Thermal correlation of the spin-½ XXZ model on the square lattice at T = 16

The infinite square lattice has a site at each integer (x,y). Bonds join sites that differ by (1,0) or (0,1). Each site has Pauli matrices X, Y, Z, and H is the sum of −XᵢXⱼ − YᵢYⱼ − 2 ZᵢZⱼ over bonds. Bound ⟨Z₁Z₂⟩, where spin 1 is on the site at (0,0) and spin 2 is on the site at (1,0), in any equilibrium state at temperature T = 16 that has all of H's symmetries.

Bounds are rounded outwards (lower ones down, upper ones up), unless marked "about". Gaps come from the printed numbers.

In equilibrium no local operator a can lower the free energy, which gives the energy–entropy balance ⟨a†[H,a]⟩/T ≥ ⟨a†a⟩ ln(⟨a†a⟩/⟨aa†⟩). The right side is convex, and so at least its tangent (1 + t)⟨a†a⟩ − c⟨aa†⟩ whenever c ≥ eᵗ.

Number the nearby sites 3 = (−1,0), 4 = (0,1), 5 = (0,−1), 6 = (2,0), 7 = (1,1), 8 = (1,−1). Then [H, X₁] = 2iZ₁Y₂ + 2iZ₁Y₃ − 4iY₁Z₂ − 4iY₁Z₃ + 2iZ₁Y₄ + 2iZ₁Y₅ − 4iY₁Z₄ − 4iY₁Z₅ and [H, Z₁] = 2iY₁X₂ + 2iY₁X₃ − 2iX₁Y₂ − 2iX₁Y₃ + 2iY₁X₄ + 2iY₁X₅ − 2iX₁Y₄ − 2iX₁Y₅, and so on. Symmetry, with complex conjugation, reduces the averages needed below to m₁ = ⟨Z₁Z₂⟩, m₂ = ⟨X₁X₂⟩, m₃ = ⟨Z₂Z₃⟩, m₄ = ⟨Z₂Z₄⟩, m₅ = ⟨X₂X₃⟩ and m₆ = ⟨X₂X₄⟩. Each inequality is scaled to whole numbers.

For a lower bound:
a = X₁X₂ − Y₁Y₂ has ⟨a†a⟩ = 2 + 2m₁, ⟨aa†⟩ = 2 + 2m₁ and ⟨a†[H,a]⟩ = 48m₁ + 24m₂ + 16m₃ + 32m₄, and with t = 0, c = 1 gives 6m₁ + 3m₂ + 2m₃ + 4m₄ ≥ 0.
a = X₂ + X₁ + iY₁Z₂ has ⟨a†a⟩ = 3 − 2m₁ + 4m₂, ⟨aa†⟩ = 3 + 2m₁ and ⟨a†[H,a]⟩ = −4 + 44m₁ + 24m₂ − 8m₃ − 16m₄ + 4m₅ + 8m₆, and with t = 1/8, c = 17/15 gives −27 + 872m₁ − 360m₂ − 60m₃ − 120m₄ + 30m₅ + 60m₆ ≥ 0.
a = X₂ − X₁ − iY₁Z₂ + iZ₁Y₂ has ⟨a†a⟩ = 4 − 4m₁ − 8m₂, ⟨aa†⟩ = 4 + 4m₁ and ⟨a†[H,a]⟩ = −24 + 72m₁ + 96m₂ − 16m₃ − 32m₄ − 16m₅ − 32m₆, and with t = −1/4, c = 11/14 gives −19 + 149m₁ + 168m₂ − 14m₃ − 28m₄ − 14m₅ − 28m₆ ≥ 0.
Added with weights 77, 2, 3, these make −111 + 2653m₁ + 15m₂ − 8m₃ − 16m₄ + 18m₅ + 36m₆ ≥ 0. As no m exceeds 1 in size, m₁ ≥ 18/2653, about 0.007.

For an upper bound:
a = X₁X₂ + Y₁Y₂ has ⟨a†a⟩ = 2 − 2m₁, ⟨aa†⟩ = 2 − 2m₁ and ⟨a†[H,a]⟩ = 48m₁ + 24m₂ − 16m₃ − 32m₄, and with t = 0, c = 1 gives 6m₁ + 3m₂ − 2m₃ − 4m₄ ≥ 0.
a = X₂ + X₁ − iY₁Z₂ − iZ₁Y₂ has ⟨a†a⟩ = 4 + 4m₁, ⟨aa†⟩ = 4 − 4m₁ + 8m₂ and ⟨a†[H,a]⟩ = 8 + 56m₁ + 48m₂ + 16m₃ + 32m₄, and with t = 1/2, c = 5/3 gives 7 − 55m₁ + 98m₂ + 6m₃ + 12m₄ ≥ 0.
a = X₂ − X₁ + iY₁Z₂ − iZ₁Y₂ has ⟨a†a⟩ = 4 + 4m₁, ⟨aa†⟩ = 4 − 4m₁ − 8m₂ and ⟨a†[H,a]⟩ = 24 + 72m₁ + 48m₂ + 16m₃ + 32m₄, and with t = 1, c = 11/4 gives 9 − 29m₁ − 38m₂ + 2m₃ + 4m₄ ≥ 0.
Added with weights 67, 11, 34, these make 383 − 1189m₁ − 13m₂ ≥ 0. As no m exceeds 1 in size, m₁ ≤ 396/1189, about 0.333.

Imposing this for every a on k connected sites, at 12 equally spaced t up to ±0.6875, with stationarity and positive density matrices on k + 1 sites, is a semidefinite program. Gaps are relative to a 14-site cluster's uncertified 0.12.
k | shapes of k sites | unknown averages | m₁ ≥ | m₁ ≤ | gap | time
1 | 1 | 2 | −0.336 | 1.000 | 1113% | 0.08 s
2 | 1 | 6 | 0.039 | 0.307 | 223% | 0.1 s
3 | 2 | 53 | 0.070 | 0.233 | 136% | 1 s

At k = 3, the range is [−1.000, 1.000] without the balance inequalities, [0.069, 0.623] with only the negative t, [0.064, 0.235] with only the positive t, and [0.068, 0.242] with four t up to ±0.5625. Leaving out stationarity changes neither end by as much as 0.001. At other temperatures, with the t spaced to suit, it is [0.027, 0.036] at T = 64, [0.047, 0.084] at T = 32, [0.073, 0.627] at T = 8 and [0.020, 0.955] at T = 4.